A particle in a polyiamond of 21 triangles

·· ·· ▲A ▼B ▲C ▼D ▲E ·· ··
▼F ▲G ▼H ▲I ▼J ▲K ▼L ▲M ▼N
·· ▼O ▲P ▼Q ▲R ▼S ▲T ▼U ··

These equilateral triangles of side 1 are joined along their common edges. Bound the lowest eigenvalue λ₁ of the continuum −∇² with hard walls. Is the uncorrected Crouzeix–Raviart level a lower bound?

Bounds are rounded outwards (lower ones down, upper ones up), and the tabulated levels μ are rounded down. Gaps and percentages come from the printed numbers.

The area is 21√3/4, so Faber–Krahn gives λ₁ ≥ 1.998. Along the three lattice directions, chord lengths ℓ are at most (5, 3, 3) in H, I, J, K and L; (4, 3, 3) in Q, R and S; (3, 3, 3) in A, B, C, D and E. Each chord costs at least π²/ℓ², |∇ψ|² is 2/3 of the three squared derivatives' sum, and no triangle, listed or not, has a smaller Σ1/ℓ² than the first, so λ₁ ≥ (2π²/3)(1/25 + 1/9 + 1/9) ≥ 1.725.

Crouzeix–Raviart functions are linear on each triangle and match only at edge midpoints. Their lowest level μ obeys μu = 16u − 4s, where s sums u over the other edges of an edge's two triangles. By Collatz–Wielandt, the largest s/u for any positive u on the 25 inner edges bounds μ from below:

edge | u | s | s/u ≤
AB | 24 | 42 + 41 = 83 | 3.459
AH | 42 | 24 + 48 + 73 = 145 | 3.453
BC | 41 | 24 + 41 + 76 = 141 | 3.440
CD | 41 | 41 + 76 + 24 = 141 | 3.440
CJ | 76 | 41 + 41 + 90 + 90 = 262 | 3.448
DE | 24 | 41 + 42 = 83 | 3.459
EL | 42 | 24 + 73 + 48 = 145 | 3.453
FG | 22 | 48 + 27 = 75 | 3.410
GH | 48 | 42 + 22 + 27 + 73 = 164 | 3.417
GO | 27 | 22 + 48 + 20 = 90 | 3.334
HI | 73 | 42 + 48 + 90 + 72 = 252 | 3.453
IJ | 90 | 76 + 73 + 72 + 90 = 311 | 3.456
IQ | 72 | 73 + 90 + 40 + 46 = 249 | 3.459
JK | 90 | 76 + 90 + 73 + 72 = 311 | 3.456
KL | 73 | 42 + 90 + 72 + 48 = 252 | 3.453
KS | 72 | 90 + 73 + 46 + 40 = 249 | 3.459
LM | 48 | 42 + 73 + 22 + 27 = 164 | 3.417
MN | 22 | 48 + 27 = 75 | 3.410
MU | 27 | 48 + 22 + 20 = 90 | 3.334
OP | 20 | 27 + 40 = 67 | 3.350
PQ | 40 | 72 + 20 + 46 = 138 | 3.450
QR | 46 | 72 + 40 + 46 = 158 | 3.435
RS | 46 | 72 + 46 + 40 = 158 | 3.435
ST | 40 | 72 + 46 + 20 = 138 | 3.450
TU | 20 | 27 + 40 = 67 | 3.350

So μ ≥ 16 − 4×83/24 = 13/6, from AB, DE, IQ and KS. Liu's bound 1/λ₁ ≤ 1/μ + (0.1893h)² allows for what such functions miss on triangles of side h. With h = 1 it gives λ₁ ≥ 2.010. From above, take a continuous piecewise linear ψ with these values on the lattice with h = 1/2, where dots lie on the wall:

             ·   ·   ·   ·   ·
           ·   6   9   9   6   ·
 ·   ·   ·   9  14  16  14   9   ·   ·   ·
   ·   3   8  15  19  19  15   8   3   ·
     ·   5  11  16  17  16  11   5   ·
       ·   5   8  10  10   8   5   ·
         ·   ·   ·   ·   ·   ·   ·

With Σψ² = 3833 and Σψψ′ = 9846 over neighbouring pairs, λ₁ ≤ 32(11499 − 9846)/(11499 + 9846) ≤ 2.479. On finer meshes, the same two methods give:

h | edges | μ | lower | upper | gap/upper | time
1/2 | 113 | 2.311 | 2.264 | 2.468 | 8.3% | 8 ms
1/4 | 478 | 2.34417 | 2.3319 | 2.3893 | 2.4% | 10 ms
1/8 | 1964 | 2.3545 | 2.3514 | 2.3679 | 0.70% | 40 ms
1/16 | 7960 | 2.35786 | 2.35708 | 2.36182 | 0.20% | 0.3 s (also bounding λ₂ to λ₅)

Given λ₂ ≥ 4.78 from the last mesh, Lehmann–Goerisch with 1325 quartic functions narrows this to 2.3593820 ≤ λ₁ ≤ 2.3593915.

At h = 1, μ ≈ 2.219. With λ₁ ≈ 2.35939, and from h = 1 to 1/16, μ/λ₁ − 1 is −6.0%, −2.1%, −0.65%, −0.21% and −0.065%. So μ isn't seen to exceed λ₁ on these meshes, though only Liu's term guarantees a bound. That term accounts for 49% of the slack at h = 1/2 and 34% at 1/16.